Spectral gap of a quantum graph with 14 vertices and 21 wires

The wires are AD, BH, EF, EJ, FK, GH, KN of length 1; BC, IJ of length 2; CF, IK, JL of length 3; AB, AL, CL, DE, DG, EH, GM, HI, IL of length 4. The Hamiltonian is −d²/dx², with ψ continuous and outgoing slopes that add up to zero at each vertex, so λ₁ = 0. Bound the gap λ₂. Does an extra wire raise it or lower it?

Bounds are rounded outwards (lower ones down, upper ones up). Percentages and ratios come from the printed bounds.

Cutting GM or KN disconnects the graph, so rearrangement compares it only with an interval of the same length 56 (Nicaise): λ₂ ≥ π²/3136 ≥ 0.00314.

From above, take ψ linear on each wire, with A = 1, B = 1, C = −1, D = 2, E = −2, F = −2, G = 5, H = 2, I = −3, J = −3, K = −3, L = −3, M = 12, N = −3.

wire | ℓ | ∫ψ′² | ∫ψ | ∫ψ²
AB | 4 | 0 | 4 | 4
AD | 1 | 1 | 3/2 | 7/3
AL | 4 | 4 | −4 | 28/3
BC | 2 | 2 | 0 | 2/3
BH | 1 | 1 | 3/2 | 7/3
CF | 3 | 1/3 | −9/2 | 7
CL | 4 | 1 | −8 | 52/3
DE | 4 | 4 | 0 | 16/3
DG | 4 | 9/4 | 14 | 52
EF | 1 | 0 | −2 | 4
EH | 4 | 4 | 0 | 16/3
EJ | 1 | 1 | −5/2 | 19/3
FK | 1 | 1 | −5/2 | 19/3
GH | 1 | 9 | 7/2 | 13
GM | 4 | 49/4 | 34 | 916/3
HI | 4 | 25/4 | −2 | 28/3
IJ | 2 | 0 | −6 | 18
IK | 3 | 0 | −9 | 27
IL | 4 | 0 | −12 | 36
JL | 3 | 0 | −9 | 27
KN | 1 | 0 | −3 | 9
all | 56 | 589/12 | −6 | 567

With its mean removed, λ₂ ≤ (589/12)/(567 − (−6)²/56) = 4123/47574 ≤ 0.08667.

On all such functions, ∫ψ′² − 0.084∫ψ² has the diagonal (1.248, 1.554, 0.8313, 1.248, 2.22, 2.193, 1.248, 2.22, 0.9693, 1.665, 2.193, 0.6633, 0.138, 0.972) and the off-diagonals −1.014 for ℓ = 1, −0.528 for ℓ = 2, −0.3753 for ℓ = 3 and −0.306 for ℓ = 4. Of its pivots 1.25, 1.48, 0.643, 0.370, 1.97, 1.40, 0.940, −0.978, 1.07, 1.35, 1.71, 1.06, 0.027, 0.027, one is negative, so these functions' gap exceeds 0.084. The rest of a general ψ vanishes at the vertices, adds its energy without a cross term, and costs at least π²/16. By Cauchy–Schwarz, 1/λ₂ ≤ 1/0.084 + 16/π², so λ₂ ≥ 0.07393. Dividing the wires into equal elements, the same two arguments give:

length | nodes | lower | upper | width/upper | time
1 | 49 | 0.07723 | 0.07785 | 0.80% | 4 ms
1/2 | 105 | 0.07732 | 0.07748 | 0.21% | 10 ms
1/4 | 217 | 0.077342 | 0.077381 | 0.050% | 30 ms
1/8 | 441 | 0.0773473 | 0.0773570 | 0.013% | 0.2 s

On a wire of length ℓ, a solution of energy k² is fixed by its end values, which allows an exact count. The number of levels below k² is Σ⌊kℓ/π⌋ plus the number of negative Gaussian pivots of the vertex matrix with diagonal Σ cot kℓ and off-diagonals −1/sin kℓ.

Here every kℓ is below π, so only the pivots count.

k | pivots, A to N | count
0.27811 | 4.49, 5.33, 2.34, 1.34, 7.06, 5.06, 3.35, −3.60, 3.85, 4.90, 6.16, 3.82, 0.085, 0.00098 | 1
0.27812 | 4.49, 5.33, 2.34, 1.34, 7.06, 5.06, 3.35, −3.61, 3.85, 4.90, 6.16, 3.82, 0.085, −0.00041 | 2

The count alone gives 0.0773451 ≤ λ₂ ≤ 0.0773508, and its lower bound is 25 times the first one. The elements' best lower bound is sharper, so in all 0.0773473 ≤ λ₂ ≤ 0.0773508.

An extra wire adds both a connection and some length. The same count is repeated for four of the 91 pairs of vertices, starting where the trial ψ differs most.

added | ℓ | trial ψ at its vertices | new λ₂ ≥ | new λ₂ ≤ | change of midpoint
IM | 1 | −3, 12 | 0.12469 | 0.12470 | +61%
IM | 3 | −3, 12 | 0.11753 | 0.11754 | +52%
IM | 8 | −3, 12 | 0.061306 | 0.061307 | −21%
HI | 1 | 2, −3 | 0.091072 | 0.091073 | +18%
HI | 3 | 2, −3 | 0.085129 | 0.085130 | +10%
HI | 8 | 2, −3 | 0.079605 | 0.079606 | +2.9%
CH | 1 | −1, 2 | 0.084259 | 0.084260 | +8.9%
CH | 3 | −1, 2 | 0.081162 | 0.081163 | +4.9%
CH | 8 | −1, 2 | 0.077769 | 0.077770 | +0.54%
AB | 1 | 1, 1 | 0.077253 | 0.077254 | −0.12%
AB | 3 | 1, 1 | 0.076889 | 0.076890 | −0.59%
AB | 8 | 1, 1 | 0.073922 | 0.073923 | −4.4%

Among these, the largest rise is 61%, for IM of length 1, and the largest fall is 21%, for IM of length 8.